Casimir bounds for Cu₁₄ as a heptagonal antiprism

All 14 sites are Cu²⁺ (s = 1/2). H = Σ J Sᵢ·Sⱼ over 28 bonds (model values, cm⁻¹):
J = 40 on 1–2, 1–7, 2–3, 3–4, 4–5, 5–6, 6–7, 8–9, 8–14, 9–10, 10–11, 11–12, 12–13, 13–14
J = −10 on 1–8, 1–9, 2–9, 2–10, 3–10, 3–11, 4–11, 4–12, 5–12, 5–13, 6–13, 6–14, 7–8, 7–14
Bound E₀, the lowest of its 16,384 energies, by splitting H into solvable pieces.

Bounds are rounded outwards (lower ones down, upper ones up). Gaps, the slack and its shares come from the printed numbers.

If H is a sum of pieces, E₀ is at least the sum of their lowest eigenvalues. S(A) sums the spins on the sites A, so S(A)² = Σ s(s+1) + 2Σ Sᵢ·Sⱼ. Two such spins of sizes a and b, coupled to c (written a ⊗ b → c), have S(A)·S(B) = [c(c+1) − a(a+1) − b(b+1)]/2. Images are under the 28 symmetries generated by (2 7)(3 6)(4 5)(8 9)(10 14)(11 13), (1 2 3 4 5 6 7)(8 9 10 11 12 13 14) and (1 8 7 14 6 13 5 12 4 11 3 10 2 9).

Minimizing each bond, E₀ ≥ −14×40×(1/2)×(1/2 + 1) − 14×10×(1/2)×(1/2) = −455. That would need S₁·S(2,7) = −2×0.75 = −1.5, below its minimum −1.

A star is a site with some of its neighbours. A linear program shares the couplings among stars:
  20 S₁·S(2,7) ≥ −20×(1/2)×(1 + 1) = −20 [14 images]
  −10 S₁·S₈ ≥ −10×(1/2)×(1/2) = −2.5 [14 images]
Pairs in several pieces get their full J: 2×20 = 40 on 1–2 (and pairs equivalent by symmetry). So E₀ ≥ −14×20 − 14×2.5 = −315. Triangles such as S(1,2,9)² gain nothing. Bicliques such as S(1,8)·S(7,9) gain nothing.

S(A)², S(B)² and S(A)·S(B) commute, so mixed pieces are solvable too, bonded or not:
  18.75 S₁·S(2,7) ≥ −18.75×(1/2)×(1 + 1) = −18.75 [14 images]
  −5 S₁·S(8,9) + 1.25 S(8,9)² is least at 1/2 ⊗ 1 → 3/2: −5×0.5 + 1.25×2 = 0 [14 images]
Pairs in several pieces get their full J: 2×18.75 + 2.5 = 40 on 1–2; −2×5 = −10 on 1–8 (and pairs equivalent by symmetry). Subtract the squares' s(s+1) terms, 35×0.75 = 26.25. So E₀ ≥ −14×18.75 − 26.25 = −288.75.

Any state's mean energy bounds E₀ from above. A collinear state with 2, 4, 7, 8, 10, 12 down frustrates 1–8, 2–9, 3–10, 4–11, 5–6, 5–12, 7–14, 13–14 and gives −12×10 − 8×2.5 + 6×2.5 + 2×10 = −105. In a coupled state Sᵢ acts as gᵢS(A) (projection theorem), with g = 1 at first. Joining A to B adds the energy K times the product S(A)·S(B), where K = Σ J gᵢgⱼ over the bonds between them:
  Align S(1,6) to 1: g = 1/2.
  Align S(9,14) to 1: g = 1/2.
  S(1,6) with S₇, 1 ⊗ 1/2 → 1/2: product (0.75 − 2 − 0.75)/2 = −1, K = 2×40×(1/2) = 40, energy −40; g scales by (2 − 1)/0.75 = 4/3 and −1/3.
  S₈ with S(9,14), 1/2 ⊗ 1 → 1/2: product (0.75 − 0.75 − 2)/2 = −1, K = 2×40×(1/2) = 40, energy −40; g scales by (0.75 − 1)/0.75 = −1/3 and 4/3.
  S₂ with S₃, 1/2 ⊗ 1/2 → 0: product (0 − 0.75 − 0.75)/2 = −0.75, K = 40, energy −30.
  S(8,9,14) with S₁₁, 1/2 ⊗ 1/2 → 1: product (2 − 0.75 − 0.75)/2 = 0.25, K = 0, energy 0; g scales by 1/2 and 1/2.
  S(1,6,7) with S₄, 1/2 ⊗ 1/2 → 1: product (2 − 0.75 − 0.75)/2 = 0.25, K = 0, energy 0; g scales by 1/2 and 1/2.
  S(8,9,11,14) with S₁₀, 1 ⊗ 1/2 → 1/2: product (0.75 − 2 − 0.75)/2 = −1, K = 40×(1/3) + 40×(1/2) = 100/3, energy −100/3; g scales by (2 − 1)/0.75 = 4/3 and −1/3.
  S(1,4,6,7) with S₅, 1 ⊗ 1/2 → 1/2: product (0.75 − 2 − 0.75)/2 = −1, K = 40×(1/2) + 40×(1/3) = 100/3, energy −100/3; g scales by (2 − 1)/0.75 = 4/3 and −1/3.
  S₁₂ with S₁₃, 1/2 ⊗ 1/2 → 0: product (0 − 0.75 − 0.75)/2 = −0.75, K = 40, energy −30.
  S(1,4,5,6,7) with S(8,9,10,11,14), 1/2 ⊗ 1/2 → 1: product (2 − 0.75 − 0.75)/2 = 0.25, K = −2×10×(−2/9)×(4/9) − 2×10×(4/9)×(4/9) − 10×(2/3)×(2/3) − 10×(−2/9)×(−2/9) = −560/81, energy −140/81.
So E₀ ≤ −2×40 − 2×30 − 2×100/3 − 140/81 = −16880/81, with S = 1 carried by S(1,4…11,14).

method | certified E₀ | relative gap to −232.14
28 bonds | ≥ −455.00 | 96.0%
+ 154 stars | ≥ −315.00 | 36%
+ 14 triangles | ≥ −315.00 | 36%
+ 14 bicliques | ≥ −315.00 | 36%
28 pieces as above | ≥ −288.75 | 24%
SDP, ⟨O†O⟩ ≥ 0 for O linear in the spins (7 moments, <0.1 s) | ≥ −401.78 | 73%
SDP, O quadratic (145 moments, 0.2 s) | ≥ −243.75 | 5.0%
collinear | ≤ −105.00 | 55%
coupled | ≤ −208.39 | 10%
diagonalization (blocks ≤ 1001, 1 s) | −232.15 to −232.14 | 0

Uncertified ⟨Sᵢ·Sⱼ⟩, averaged over images, in the ground state (coupled state in brackets): −0.407 (−0.369) on 1–2, 0.032 (0.012) on 1–8. The last split's slack, −232.14 + 288.75 = 56.61, divides among its pieces by how far their means in that state (from unrounded correlations) exceed their minima:
piece | mean | minimum | share with images
18.75 S₁·S(2,7) | −15.25 | −18.75 | 87%
−5 S₁·S(8,9) + 1.25 S(8,9)² | 0.54 | 0 | 13%

Diagonalization finds S = 0 for the ground state, not the coupled state's 1. It puts other total spins, led by 1, above −231.35, so at least 0.79 cm⁻¹ higher.